Lowest level of a quantum-well structure with 250 meV barriers

In this cross-section the outer rectangles reach to infinity. The inner columns are 5, 5 and 8 nm wide, and the inner rows, from the top, 8 and 4 nm high.

  1    2    3    4    5
  6   [7]  [8]  [9]  10
[11] [12]  13  [14]  15
 16   17   18   19   20

Brackets mark the well material, with V = 0 and effective mass m = 0.067. Elsewhere V = 250 meV and m = 0.092. Bound the lowest level E of −∇·c∇ + V in the plane, where c = (38.1/m) meV·nm², and its binding energy below the continuum of the quantum wells. Where is the coarse lower bound's slack?

Bounds, including those on the binding energy, are rounded outwards (lower ones down, upper ones up). Gaps and binding energies come from the printed bounds.

In meV and nm, c = 568.7 in the well and 414.1 outside. Motion along any one column or row costs at least that line's one-dimensional lowest level ε.

line | well widths | ε ≥
column 1, 6, 11, 16 | 4 nm | 96.2
column 2, 7, 12, 17 | 12 nm | 23.2
column 3, 8, 13, 18 | 8 nm | 41.9
column 4, 9, 14, 19 | 12 nm | 23.2
column 5, 10, 15, 20 | no well | 250
row 1, 2, 3, 4, 5 | no well | 250
row 6, 7, 8, 9, 10 | 18 nm | 12
row 11, 12, 13, 14, 15 | unbounded and 8 nm | 0
row 16, 17, 18, 19, 20 | no well | 250

The outermost lines put the continuum's edge between 96.2926 and 96.2927. With ε as the potential along the other axis, and the smaller c throughout, the adiabatic bound is E ≥ 38.9 by columns and 27.8 by rows. Hard walls around an 18×8 nm rectangle give E ≤ 568.7×97π²/5184 ≤ 105.1, too high to show binding.

Hersch's method gives each shared border its own number p, and adds p∫ψ² over that border to the energy on one side and −p∫ψ² on the other, which changes nothing in total. Each rectangle then separates into intervals with these Robin coefficients at their ends (c∂ψ/∂n + pψ = 0), and E is at least the lowest rectangle's level. The table gives each interval's two coefficients and its ground state, with rounded constants and coordinates measured within the rectangle, and adds up the exact levels, each rounded down.

rectangle | x ends: ground state | y ends: ground state | level ≥
1 | (open, −260): exp(0.628x) | (−132, open): exp(−0.319y) | 250 − 163.3 − 42.1 = 44.6
2 | (260, −54): sin(0.0978x + 0.15) | (−294, open): exp(−0.710y) | 250 + 3.9 − 208.8 = 45.1
3 | (54, 14): cos(0.170x − 0.65) | (−300, open): exp(−0.724y) | 250 + 11.9 − 217.4 = 44.5
4 | (−14, 208): sin(0.133(8−x) + 0.26) | (−296, open): exp(−0.715y) | 250 + 7.3 − 211.6 = 45.7
5 | (−208, open): exp(−0.502x) | (−204, open): exp(−0.493y) | 250 − 104.5 − 100.5 = 45.0
6 | (open, −274): exp(0.662x) | (−100, 132): sinh(0.240(8−y) + 0.98) | 250 − 181.3 − 23.9 = 44.8
7 | (274, −42): sin(0.164x + 0.33) | (94, 294): sin(0.224(8−y) + 0.41) | 15.2 + 28.6 = 43.8
8 | (42, −12): cos(0.0909x − 0.68) | (228, 300): sin(0.263(8−y) + 0.46) | 4.6 + 39.1 = 43.7
9 | (12, 302): sin(0.172(8−x) + 0.31) | (80, 296): sin(0.218(8−y) + 0.40) | 16.8 + 27.0 = 43.8
10 | (−302, open): exp(−0.729x) | (24, 204): sin(0.188(8−y) + 0.36) | 250 − 220.3 + 14.6 = 44.3
11 | (open, −124): exp(0.218x) | (286, 100): cos(0.354y − 0.96) | −27.1 + 71.4 = 44.3
12 | (124, 128): cos(0.273x − 0.67) | (314, −94): sin(0.0599y + 0.11) | 42.3 + 2.0 = 44.3
13 | (−128, −158): cosh(0.440x − 0.87) | (194, −228): cosh(0.552y + 1.3) | 250 − 80.1 − 126.1 = 43.8
14 | (158, 306): sin(0.248(8−x) + 0.43) | (312, −80): sin(0.126y + 0.23) | 34.9 + 9.0 = 43.9
15 | (−306, open): exp(−0.739x) | (206, −24): sin(0.224y + 0.42) | 250 − 226.2 + 20.7 = 44.5
16 | (open, −58): exp(0.140x) | (open, −286): exp(0.691y) | 250 − 8.2 − 197.6 = 44.2
17 | (58, 176): cos(0.286x − 0.45) | (open, −314): exp(0.758y) | 250 + 33.9 − 238.1 = 45.8
18 | (−176, −198): cosh(0.527x − 1.1) | (open, −194): exp(0.468y) | 250 − 114.9 − 90.9 = 44.2
19 | (198, 206): sin(0.267(8−x) + 0.49) | (open, −312): exp(0.753y) | 250 + 29.5 − 235.1 = 44.4
20 | (−206, open): exp(−0.497x) | (open, −206): exp(0.497y) | 250 − 102.5 − 102.5 = 45.0

Hence E ≥ 43.7, set by rectangle 8. Subdividing tightens this. Each row below uses the optimal p on its grid for the lower bound, and Rayleigh–Ritz with piecewise biquadratic functions for the upper one. Those end in exponential tails.

parts per inner side | per open side | numbers p | lower | upper | gap/binding | time
1 | 1 | 31 | 43.99 | 45.61 | 3.2% | 10 ms
2 | 2 | 142 | 44.52 | 45.04 | 1.0% | 30 ms
4 | 4 | 604 | 44.80 | 44.95 | 0.29% | 90 ms
8 | 8 | 2488 | 44.898 | 44.933 | 0.068% | 0.3 s
16 | 17 | 10676 | 44.9225 | 44.9311 | 0.017% | 2.0 s

It binds by 51.3615 to 51.3702 meV (the table divides by the first), where the adiabatic bound allows 57.4 and the certificate 52.6.

With undivided rectangles, the best p makes all 20 levels equal, and their Lagrange multipliers act as probabilities. On the best trial state the 20 inequalities have a total slack of 44.9311 − 43.99 ≈ 0.94. The shares, uncertified, are:

rectangle | multiplier | trial probability | slack
9 | 38.7% | 40.9% | 21.4%
8 | 30.8% | 30.2% | 11.8%
7 | 12.8% | 12.3% | 11.6%
14 | 9.4% | 8.9% | 13.2%
12 | 2.6% | 2.1% | 12.1%
13 | 1.5% | 1.8% | 17.2%
4 | 0.7% | 0.8% | 0.2%
3 | 0.7% | 0.7% | 0.1%
10 | 0.5% | 0.6% | 0.2%
6 | 0.4% | 0.4% | 7.7%
11 | 0.9% | 0.4% | 2.7%
the other nine together | 1.0% | 0.9% | 1.8%